Temple's bound with a proved gap for 5-aminopentadienal in the Hubbard model

The molecule is C₅H₇NO, with the SMILES NC=CC=CC=O. Its seven heavy atoms, numbered in that order, have one π orbital each, and the six bonds are 1–2–…–7. The Hamiltonian is H = −t Σ hᵢⱼ + Σ εᵢnᵢ + U Σ nᵢ↑nᵢ↓, where hᵢⱼ = Σσ (c†ᵢσ cⱼσ + h.c.) hops along a bond. Here t = 1 and U = 0.75, so energies are in units of t. The site energy εᵢ is −1.875 on nitrogen 1, −1 on oxygen 7, and 0 elsewhere.

With eight π electrons and total spin 1, this finite lattice model has 588 multiplets, with energies E₀ ≤ E₁ ≤ …. We bound E₀ from both sides, using only products of the Hamiltonian with vectors.

Bounds are rounded outwards: lower ones (including Temple's ρ) down, and upper ones (the mean energies) up. Differences and percentages come from the printed numbers.

Temple's inequality says that a state with mean energy m and variance σ² gives E₀ ≥ m − σ²/(ρ − m), provided that m < ρ ≤ E₁. It follows from ⟨(H − E₀)(H − ρ)⟩ ≥ 0. A Ritz value for E₁ is an upper bound, so it can't serve as ρ. But the repulsion is positive, so no level Eⱼ falls as U grows, with the site energies held fixed, and at U = 0 all are known. The Hückel levels are −2.4086, −1.9177, −1.3799, −0.5512, 0.3761, 1.2133 and 1.7930. Listing their occupations from the lowest up, the free triplets begin:

level | occupations | energy
E₀ | 22211 | −11.5875
E₁ | 22121 | −10.7588
E₂ | 222101 | −10.7503
E₃ | 21221 | −10.2210
E₄ | 2221001 | −10.1706
E₅ | 221201 | −9.9216
E₆ | 22112 | −9.8315
E₇ | 222011 | −9.8230
E₈ | 12221 | −9.7301
E₉ | 212201 | −9.3838
E₁₀ | 2212001 | −9.3419
E₁₁ | 21212 | −9.2937
E₁₂ | 2220101 | −9.2433
E₁₃–E₁₅ | 221111 | −8.9943

The free E₁ gives ρ = −10.759, but at U = 0.75 the best trial state has m = −9.8867193, which is above it. So start from E₁₃ ≥ −8.995 and raise U in steps, with the start and the steps planned from the numerical low spectrum up to the final U. Eⱼ ≥ x means that at most j levels lie below x, so finding i of them in a window under x leaves at most j − i below the window, there and at all larger U. Residuals verify each value to 10⁻⁴ (<0.01 s in all, without the planning).

U | known | eigenvalues found below that | conclusion
0.1 | E₁₃ ≥ −8.995 | −9.0160, −9.0632, −9.1156, −9.1548 | E₉ ≥ −9.155
0.25 | E₉ ≥ −9.155 | −9.1952, −9.2564, −9.2581, −9.3499 | E₅ ≥ −9.350
0.35 | E₅ ≥ −9.350 | −9.3855, −9.43394 | E₃ ≥ −9.435
0.55 | E₃ ≥ −9.435 | −9.5240, −9.5392 | E₁ ≥ −9.540

So ρ = −9.540 is valid at U = 0.75, whereas such a chain from E₅ or E₉ is estimated to end near −10.09 or −9.76. The trial states are Lanczos vectors grown from the free ground triplet, which has Σ⟨nᵢ↑nᵢ↓⟩ = 0.802 + 0.144 + 0.185 + 0.285 + 0.158 + 0.200 + 0.570 = 2.344, and so m ≈ −11.5875 + 0.75×2.344. The tridiagonal matrix begins with −9.83, −5.02, −5.19, −3.34, −1.51 on its diagonal and 0.47, 1.81, 2.36, 3.93 beside it. Lehmann's bound is Temple's for the vector of the same Krylov space that makes it highest. Widths are shares of the 0.0577 that m gains in all.

Lanczos steps | m ≥ E₀ | σ² | ρ − m | Temple | width | Lehmann | width
0 | −9.829 | 0.222 | 0.289 | −10.60 | 1336% | −10.60 | 1336%
1 | −9.875 | 0.0306 | 0.335 | −9.967 | 159% | −9.956 | 140%
2 | −9.8827 | 0.0104 | 0.3427 | −9.914 | 54% | −9.905 | 39%
3 | −9.8847 | 0.00603 | 0.3447 | −9.903 | 32% | −9.8940 | 16%
4 | −9.88589 | 0.00240 | 0.34589 | −9.8929 | 12% | −9.8897 | 6.6%
6 | −9.88654 | 0.000497 | 0.34654 | −9.8880 | 2.5% | −9.88727 | 1.3%
8 | −9.88669 | 0.000109 | 0.34669 | −9.88701 | 0.55% | −9.88685 | 0.28%
10 | −9.8867193 | 0.00001343 | 0.3467193 | −9.886759 | 0.069% | −9.886743 | 0.041%

Taking E₀ ≈ −9.8867193, after one step the upper bound is off by 0.012 and Temple's by 0.080. The inequality allows the admixed states to sit at ρ, 0.347 above E₀, while their typical excitation energy σ²/(m − E₀) is 0.0306/0.012 ≈ 2.6. The numerical E₁ ≈ −9.115 in place of ρ would narrow Temple's last bracket by a factor of 2.23. Temple's last bound is −9.886759, and Lehmann's best gives −9.886743 ≤ E₀ ≤ −9.8867193. This triplet is nondegenerate, with the next at least 0.3467193 higher.